Temple's bound with a proved gap for a 12-site piece of the triangular lattice in the Hubbard model

The sites, with one orbital each, lie on a triangular grid:

 1   2   3
   4   5   6   7
     8   9      10
          11  12

The 19 nearest-neighbour bonds are 1–2–3, 4–5–6–7, 8–9, 11–12, 1–4, 2–4, 2–5, 3–5, 3–6, 4–8, 5–8, 5–9, 6–9, 7–10, 9–11 and 10–12. The Hamiltonian is H = −t Σ hᵢⱼ + U Σ nᵢ↑nᵢ↓, where hᵢⱼ = Σσ (c†ᵢσ cⱼσ + h.c.) hops along a bond. Here t = −1 and U = 4, so energies are in units of |t|.

With four electrons and total spin 0, this finite lattice model has 1,716 multiplets, with energies E₀ ≤ E₁ ≤ …. We bound E₀ from both sides, using only products of the Hamiltonian with vectors.

Bounds are rounded outwards: lower ones (including Temple's ρ) down, and upper ones (the mean energies) up. Differences and percentages come from the printed numbers.

Temple's inequality says that a state with mean energy m and variance σ² gives E₀ ≥ m − σ²/(ρ − m), provided that m < ρ ≤ E₁. It follows from ⟨(H − E₀)(H − ρ)⟩ ≥ 0. A Ritz value for E₁ is an upper bound, so it can't serve as ρ. But the repulsion is positive, so no level Eⱼ falls as U grows, and at U = 0 all are known. The one-electron levels are −2.3028, −1.9293, −1.6180, −1.2815, −1 (twice), 0, 0.6180, 1.3028, 1.3685, 2 and 3.8422. Listing their occupations from the lowest up, the free singlets begin:

level | occupations | energy
E₀ | 22 | −8.4642
E₁ | 211 | −8.1529
E₂ | 202 | −7.8416
E₃ | 2101 | −7.8164
E₄ | 121 | −7.7794
E₅–E₆ | 21001, 210001 | −7.5349
E₇ | 2011 | −7.5051
E₈ | 112 | −7.4681
E₉ | 1201 | −7.4429
E₁₀–E₁₁ | 20101, 201001 | −7.2236

The free E₁ gives ρ = −8.153, but at U = 4 the best trial state has m = −7.58768, which is above it. So start from E₁₀ ≥ −7.224 and raise U in steps, with the start and the steps planned from the numerical low spectrum up to the final U. Eⱼ ≥ x means that at most j levels lie below x, so finding i of them in a window under x leaves at most j − i below the window, there and at all larger U. Residuals verify each value to 10⁻⁴ (0.05 s in all, without the planning).

U | known | eigenvalues found below that | conclusion
0.45 | E₁₀ ≥ −7.224 | −7.2313, −7.3072, −7.3444, −7.3826, −7.3861 | E₅ ≥ −7.387
1.05 | E₅ ≥ −7.387 | −7.3991, −7.4140 | E₃ ≥ −7.415
1.4 | E₃ ≥ −7.415 | −7.4230 | E₂ ≥ −7.424
4 | E₂ ≥ −7.424 | −7.5123 | E₁ ≥ −7.513

So ρ = −7.513 is valid at U = 4, whereas such a chain from E₈ or E₉ is estimated to end near −7.62. The trial states are Lanczos vectors grown from the free ground singlet, which has Σ⟨nᵢ↑nᵢ↓⟩ = 3×0.0145 + 2×0.0274 + 2×0.0083 + 0.1887 + 2×0.0835 + 2×0.0032 = 0.4770, and so m ≈ −8.4642 + 4×0.4770. The tridiagonal matrix begins with −6.56, 0.41, 2.93, 4.50, 4.50 on its diagonal and 2.30, 4.06, 6.17, 5.69 beside it. Lehmann's bound is Temple's for the vector of the same Krylov space that makes it highest. Widths are shares of the 1.03 that m gains in all.

Lanczos steps | m ≥ E₀ | σ² | ρ − m | Temple | width | Lehmann | width
0 | −6.556 | 5.28 | −0.957 | no bound | – | no bound | –
1 | −7.245 | 1.36 | −0.268 | no bound | – | no bound | –
2 | −7.404 | 0.692 | −0.109 | no bound | – | no bound | –
3 | −7.493 | 0.363 | −0.020 | no bound | – | no bound | –
4 | −7.5386 | 0.164 | 0.0256 | −14.0 | 627% | −12.4 | 472%
6 | −7.5702 | 0.0486 | 0.0572 | −8.42 | 83% | −8.00 | 42%
8 | −7.5815 | 0.0189 | 0.0685 | −7.86 | 27% | −7.70 | 12%
10 | −7.585 | 0.00609 | 0.072 | −7.670 | 8.3% | −7.622 | 3.6%
12 | −7.587 | 0.00167 | 0.074 | −7.610 | 2.2% | −7.598 | 1.1%
15 | −7.5876 | 0.000203 | 0.0746 | −7.5904 | 0.27% | −7.5890 | 0.14%
20 | −7.58768 | 0.000020 | 0.07468 | −7.58795 | 0.026% | −7.58779 | 0.011%

Taking E₀ ≈ −7.58768, after eight steps the upper bound is off by 0.0062 and Temple's by 0.27. The inequality allows the admixed states to sit at ρ, 0.0747 above E₀, while their typical excitation energy σ²/(m − E₀) is 0.0189/0.0062 ≈ 3.0. Temple's last bound is −7.58795, and Lehmann's best gives −7.58779 ≤ E₀ ≤ −7.58768. This singlet is nondegenerate, with the next at least 0.07468 higher.